Four pairs in 8 uncorrelated levels, with constant pairing

A grain has 8 twofold levels at ε₁, …, ε₈ = 0, 0.7, 1.7, 1.8, 2.6, 4.6, 5.9, 7. With b_i† creating a pair in level i and n_i = b_i†b_i = 0 or 1, H = Σ 2ε_i n_i − Σ G_ij b_i†b_j, where G_ij = 0.8 for all i and j. Bound the lowest energy E of 8 electrons that are all paired (70 states).

Bounds are rounded outwards (lower ones down, upper ones up). Gaps come from the printed numbers.

The best single filling of four levels gives E ≤ 8.4 − 3.2 = 5.2. Second-order perturbation theory lowers that by 0.8²/1.6 + 0.8²/1.8 + 0.8²/3.8 + 0.8²/5.2 + … (16 terms) ≈ 1.912, to 3.288, which the bounds below show to be over E. ⟨H⟩ is linear in the positive matrix P_ij = ⟨b_i†b_j⟩ of trace 4, and a single pair's energies are ≥ −2.80, 0.70, 2.44, 3.50, …, so E ≥ 4·(−2.80) = −11.20. Yang's cap of 4·5/8 = 5/2 on P's eigenvalues gives E ≥ (5/2)·(−2.80) + (3/2)·0.70 ≥ −5.95.

Projected BCS gives E ≤ 1.464 and diagonalization gives E ≤ 1.437, a gain of 3.763 on the single filling, and gaps are shares of that. Minimizing ⟨H⟩ under more and more conditions that every state obeys (⪰ 0 marks a Gram matrix) gives lower bounds:
(1) P ⪰ 0, ⟨n_i⟩ ≤ 1 and Σ⟨n_i⟩ = 4 (36 moments, 20 ms): E ≥ −10.145, gap 308%. This optimum has |P(1,2)| = 1.00, above √((1 − ⟨n₁⟩)(1 − ⟨n₂⟩)) = √((1 − 1.00)(1 − 1.00)), which (2) forbids.
(2) Holes, ⟨b_i b_j†⟩ ⪰ 0 (36 moments, 20 ms): E ≥ −1.654, gap 82%.
(3) Positive density matrices for all 28 sets of two levels (64 moments, 90 ms): E ≥ −1.654, no gain to these digits.
(4) ⟨n_i n_j⟩ ⪰ 0 and Σ_j ⟨n_i n_j⟩ = 4⟨n_i⟩ (64 moments, 90 ms): E ≥ 1.321, gap 3.1%.
(5) The 16 matrices ⟨m b_i†b_j + (1 − m) b_j b_i†⟩ ⪰ 0, with m = n_k or 1 − n_k and i, j ≠ k (64 moments, 0.1 s): E ≥ 1.321, no gain to these digits.
(6) Both halves of (5) separately, with Σ_(k≠i,j) ⟨n_k b_i†b_j⟩ = 3 P_ij for i ≠ j (232 moments, 0.2 s): E ≥ 1.333, gap 2.8%.
At (5), dropping (2) gives 1.309, (3) gives −1.087 and (4) gives 0.360.

Some of the moments at some of these optima (uncertified), beside the trial states':
optimum | (1) | (2) | (4) | (6) | projected BCS | diagonalization
⟨n₁⟩ | 1.00 | 0.70 | 0.89 | 0.89 | 0.89 | 0.89
⟨n₂⟩ | 1.00 | 0.56 | 0.85 | 0.85 | 0.84 | 0.84
⟨n₃⟩ | 0.68 | 0.50 | 0.73 | 0.73 | 0.73 | 0.73
⟨n₄⟩ | 0.63 | 0.50 | 0.71 | 0.71 | 0.71 | 0.71
⟨n₅⟩ | 0.37 | 0.50 | 0.48 | 0.48 | 0.50 | 0.50
⟨n₆⟩ | 0.15 | 0.50 | 0.17 | 0.17 | 0.17 | 0.17
⟨n₇⟩ | 0.10 | 0.47 | 0.10 | 0.10 | 0.10 | 0.10
⟨n₈⟩ | 0.07 | 0.27 | 0.07 | 0.07 | 0.07 | 0.07
P(4,1) | 0.80 | 0.39 | 0.15 | 0.15 | 0.16 | 0.16
P(4,3) | 0.66 | 0.50 | 0.23 | 0.23 | 0.24 | 0.24
P(4,5) | 0.48 | 0.50 | 0.34 | 0.33 | 0.30 | 0.30
P(4,6) | 0.31 | 0.50 | 0.23 | 0.23 | 0.22 | 0.22
P(4,8) | 0.21 | 0.37 | 0.14 | 0.14 | 0.15 | 0.15
P's top eigenvalue | 4.00 | 3.54 | 1.85 | 1.85 | 1.85 | 1.84

So E is 1.333 to 1.437, with the lower bound from step (6), whose own certificate isn't printed. Other sectors are bounded by separate runs of step (6) and of the trial states. With levels 4 and 5 blocked by single electrons (energy 1.8 + 2.6) and three pairs in the rest, the total is 5.899 to 5.916. Breaking that pair changes the energy by 4.462 to 4.583, against 0.8 without interaction. With levels 3 and 5 blocked by single electrons (energy 1.7 + 2.6) and three pairs in the rest, the total is 5.985 to 6.003. Breaking that pair changes the energy by 4.548 to 4.670, against 0.9 without interaction.